The best order of 7 unequal inverse-square repellers on a ring

7 classical particles move on a circle of radius 1: 2 of kind A (charge q = 1), 1 of kind B (charge q = 2), 2 of kind C (charge q = 3), 1 of kind D (charge q = 4) and 1 of kind E (charge q = 6). A pair at chord distance r adds qq′/r². Find the order in the ground state, and enclose its energy E₀.

Bounds, including the cost of other orders, are rounded outwards (lower ones down, upper ones up), and the closest rival's energy down and its slack up. Percentages come from the printed bounds.

Clusters first. Each pair is best off diametrically opposite, which gives AA 1 × 0.25, AB 2 × 0.5, AC 4 × 0.75, AD 2 × 1, AE 2 × 1.5, BC 2 × 1.5, BD 1 × 2, BE 1 × 3, CC 1 × 2.25, CD 2 × 3, CE 2 × 4.5, DE 1 × 6. So E₀ ≥ 40.5. The sum of a triple's three such pair energies has the minimum (certified as below) AAB 1.640 (×1), AAC 2.250 (×2), AAD 2.843 (×1), AAE 4.000 (×1), ABC 3.547 (×4), ABD 4.448 (×2), ABE 6.204 (×2), ACC 4.779 (×2), ACD 5.977 (×4), ACE 8.311 (×4), ADE 10.364 (×2), BCC 6.956 (×1), BCD 8.552 (×2), BCE 11.638 (×2), BDE 14.186 (×1), CCD 10.968 (×1), CCE 14.763 (×1), CDE 17.770 (×2). Each pair lies in 5 triples, and dividing the total by 5 gives E₀ ≥ 51.74. The 35 clusters of 4, divided by 10, give 62.73. The 21 clusters of 5, divided by 10, give 73.79.

In a fixed cyclic order a pair's angle θ stays between 0 and 2π, and with r = 2 sin(θ/2) its energy has a second derivative of at least (1/8)qq′. Under shifts δ with Σqδ = 0, the pairs' Taylor terms ½ × (1/8)qq′(δ − δ′)² add up to (5/4)Σqδ², as Σq = 20. So trial angles with net torques G (per radian) bound their whole order by E ≥ E_trial − Σ (1/5)G²/q. Take ACCBDAE at 0, 43.2, 99.4, 149.8, 204.7, 252.4, 306.5 degrees. For each later particle, a row gives the distance, the pair energy and the torque on that particle, each calculated from the angles.
A₁ | 0.736, 5.5344, 13.978 | 1.525, 1.2894, 1.093 | 1.931, 0.5364, 0.145 | 1.954, 1.0479, −0.229 | 1.614, 0.3839, −0.281 | 0.9, 7.4042, −14.69
C₂ | 0.942, 10.1419, 18.994 | 1.604, 2.3334, 1.739 | 1.974, 3.0796, 0.502 | 1.935, 0.8009, −0.209 | 1.494, 8.0597, −7.168
C₃ | 0.852, 8.2741, 17.583 | 1.59, 4.7473, 3.623 | 1.945, 0.7932, 0.19 | 1.944, 4.7614, −1.147
B₄ | 0.922, 9.4119, 18.119 | 1.561, 0.8209, 0.658 | 1.959, 3.1275, 0.645
D₅ | 0.809, 6.1164, 13.835 | 1.552, 9.9627, 8.096
A₆ | 0.91, 7.2529, 14.204
particle | G | slack
A₁ | −0.016 | 5.1×10⁻⁵
C₂ | 0.12 | 0.00096
C₃ | −0.162 | 0.0017
B₄ | 0.045 | 0.00020
D₅ | 0.084 | 0.00035
A₆ | −0.011 | 2.4×10⁻⁵
E₇ | −0.06 | 0.00012
The rows' pair energies sum to 16.1962 + 24.4155 + 18.576 + 13.3603 + 16.0791 + 7.2529. The minimum for ACCBDAE is therefore in [95.8765, 95.8801].

trial for ACCBDAE | lower | upper | gap/E₀
equal spacing | 60 | 97 | 39%
equilibrium rounded to 5° | 92.0 | 96.1 | 4.3%
equilibrium rounded to 1° | 95.61 | 95.90 | 0.30%
equilibrium rounded to 0.1° | 95.8765 | 95.8801 | 0.0038%
Measured from the final upper bound, the cluster bounds leave 58%, 46%, 35% and 23%.

The closest rival, ACBDCAE, taken at 0, 43.1, 93.5, 148.4, 209.6, 253, 306.6, has the torques 0.003, 0.03, −0.071, 0.038, 0.051, 0.006, −0.056, so it can't go below its energy less its slack, 95.9525 − 0.0010 = 95.9515. Certifying all 90 orders (up to rotation and reflection) at their equilibria, in interval arithmetic, took 0.2 s. The table has the lowest 14 and the highest two.
rank | order | spacings, each to the nearest degree | E, at least
1 | ACCBDAE | 43, 56, 50, 55, 48, 54, 54 | 95.87988
2 | ACBDCAE | 43, 50, 55, 61, 43, 54, 53 | 95.9525
3 | ACBCDAE | 43, 50, 50, 61, 48, 54, 53 | 95.9647
4 | ACCBEAD | 42, 56, 51, 63, 54, 48, 46 | 96.015
5 | ACCADBE | 43, 56, 42, 46, 56, 63, 54 | 96.056
6 | ABDCCAE | 38, 55, 61, 56, 43, 53, 53 | 96.059
7 | ACBEACD | 42, 51, 63, 54, 43, 61, 46 | 96.085
8 | ABCCDAE | 38, 50, 56, 61, 48, 54, 53 | 96.087
9 | ACADCBE | 43, 42, 46, 61, 51, 63, 53 | 96.089
10 | ABCDCAE | 38, 50, 61, 61, 43, 54, 53 | 96.146
11 | ACBEADC | 42, 51, 63, 54, 48, 61, 42 | 96.182
12 | ABEACCD | 38, 62, 53, 43, 56, 61, 46 | 96.194
13 | ACBDACE | 43, 50, 55, 46, 43, 69, 53 | 96.200
14 | ACADBCE | 43, 42, 46, 55, 51, 69, 53 | 96.224
89 | AABCDEC | 29, 36, 49, 61, 75, 69, 41 | 97.92
90 | AABCEDC | 29, 36, 49, 69, 75, 61, 41 | 97.95
The first equilibrium's energy is at most 95.87989. So 95.87988 ≤ E₀ ≤ 95.87989, and the ground state is ACCBDAE. Any inequivalent order costs at least 0.072 more, about 0.075% of E₀.